Ground-state bootstrap of two planar rotors with dipole-like coupling

The angles φⱼ have period 2π, and nⱼ = −i ∂/∂φⱼ has no cut-off. H = n₁² + n₂² + V, with
  V = −0.75 cos(φ₁ + φ₂) − 0.25 cos(φ₁ − φ₂).
Bound the ground energy E₀ on both sides.

Bounds are rounded outwards (lower ones down, upper ones up). Gaps and growth factors come from the printed numbers, and keep two significant digits.

The ground state is invariant under (φ₁, φ₂) → (−φ₁, −φ₂), (φ₁, φ₂) → (φ₁ + π, φ₂ + π) and (φ₁, φ₂) → (φ₂, φ₁). For an angle θ, write i[H, θ] = 2κm with [θ, m] = i, and V′ = i[m, V]. The stationarity of m sin tθ is the recursion 2κt⟨m cos tθ m⟩ = ⟨V′ sin tθ⟩ − ½κt³⟨cos tθ⟩. For instance, at t = 1:
  θ = φ₁ + φ₂: κ = 2, m = 0.5n₁ + 0.5n₂, V′ = 0.75 sin(φ₁ + φ₂)
    ⟨m cos θ m⟩ = (3 − 8⟨cos(φ₁ + φ₂)⟩ − 3⟨cos(2φ₁ + 2φ₂)⟩)/32
  θ = φ₁ − φ₂: κ = 2, m = 0.5n₁ − 0.5n₂, V′ = 0.25 sin(φ₁ − φ₂)
    ⟨m cos θ m⟩ = (1 − 8⟨cos(φ₁ − φ₂)⟩ − ⟨cos(2φ₁ − 2φ₂)⟩)/32

For a real periodic F, H is the local energy ε = (H exp F)/exp F plus a positive form in the operators ∂ⱼ − ∂ⱼF. Take
  F = 0.3 cos(φ₁ + φ₂) + 0.12 cos(φ₁ − φ₂)
  ∂₁F = −0.3 sin(φ₁ + φ₂) − 0.12 sin(φ₁ − φ₂)
  ∂₂F = −0.3 sin(φ₁ + φ₂) + 0.12 sin(φ₁ − φ₂)
  ε = −0.1044 − 0.15 cos(φ₁ + φ₂) − 0.01 cos(φ₁ − φ₂) + 0.09 cos(2φ₁ + 2φ₂) + 0.0144 cos(2φ₁ − 2φ₂)
A sum of squares proves ε ≥ −0.241, so E₀ ≥ −0.241. With more harmonics,
  F = 0.35 cos(φ₁ + φ₂) + 0.12 cos(φ₁ − φ₂) − 0.01 cos(2φ₁ + 2φ₂)
  ε = −0.1373 − 0.036 cos(φ₁ + φ₂) − 0.01 cos(φ₁ − φ₂) + 0.0425 cos(2φ₁ + 2φ₂) + 0.0144 cos(2φ₁ − 2φ₂) − 0.014 cos(3φ₁ + 3φ₂) + 0.0004 cos(4φ₁ + 4φ₂)
Now ε ≥ −0.195, so E₀ ≥ −0.195.

At level L, an operator O combines products of up to L of V's exponentials, and of up to L − 1 with one nⱼ. Every state has ⟨O†O⟩ ≥ 0, and the ground state is stationary and has ⟨O†[H, O]⟩ ≥ 0 too. The least and greatest ⟨H⟩ that they allow bound E₀, by exactly checked semidefinite duals. The gap is from the lower bound to the best trial energy, relative to the energy gained from V, −E₀ ≈ 0.148.

L | operators | lower, from ⟨O†O⟩ alone | lower | upper | gap | seconds
1 | 7 | −0.241 | −0.164 | none | 0.11 | 0.05
2 | 23 | −0.1514 | −0.1484677 | 0.505 | 6.1×10⁻⁵ | 0.1
3 | 51 | −0.148528 | −0.148458715 | 0.474 | 6.8×10⁻⁹ | 0.4

Trial states give E₀ ≤ 0 (a product state) and E₀ ≤ −0.148458714 (all |nⱼ| ≤ 15). The bootstrap's upper bound can't pass about 0.077, the ground energy with n shifted by (0.5, 0.5), whose commutators are the same. With constraints left out at level 2:

restriction | lower | distance from the best trial energy grows by
no exponential multiplies an nⱼ | −0.1508 | ×260
only multiples of one term's angle | −0.1484677 | ×1.0
no product of two exponentials | −0.1528 | ×480
no new operator uses φ₁ + φ₂ | −0.163 | ×1600
no new operator uses φ₁ − φ₂ | −0.14932 | ×96

The constraints bound other means too. The last column is uncertified, and in the product state all these means are within 10⁻⁴ of zero.

mean of | certified at level 2, with ⟨H⟩ ≤ the trial energy | an optimum of ⟨O†O⟩ ≥ 0 at level 1
cos(φ₁ − φ₂) | [0.12299, 0.12354] | 0.23
cos(φ₁ + φ₂) | [0.3359, 0.3377] | 0.46
n₁² | [0.06717, 0.06781] | 0.082
n₁n₂ | [0.05186, 0.05250] | 0.055

Second-order perturbation theory gives −0.15625, which is provably too low.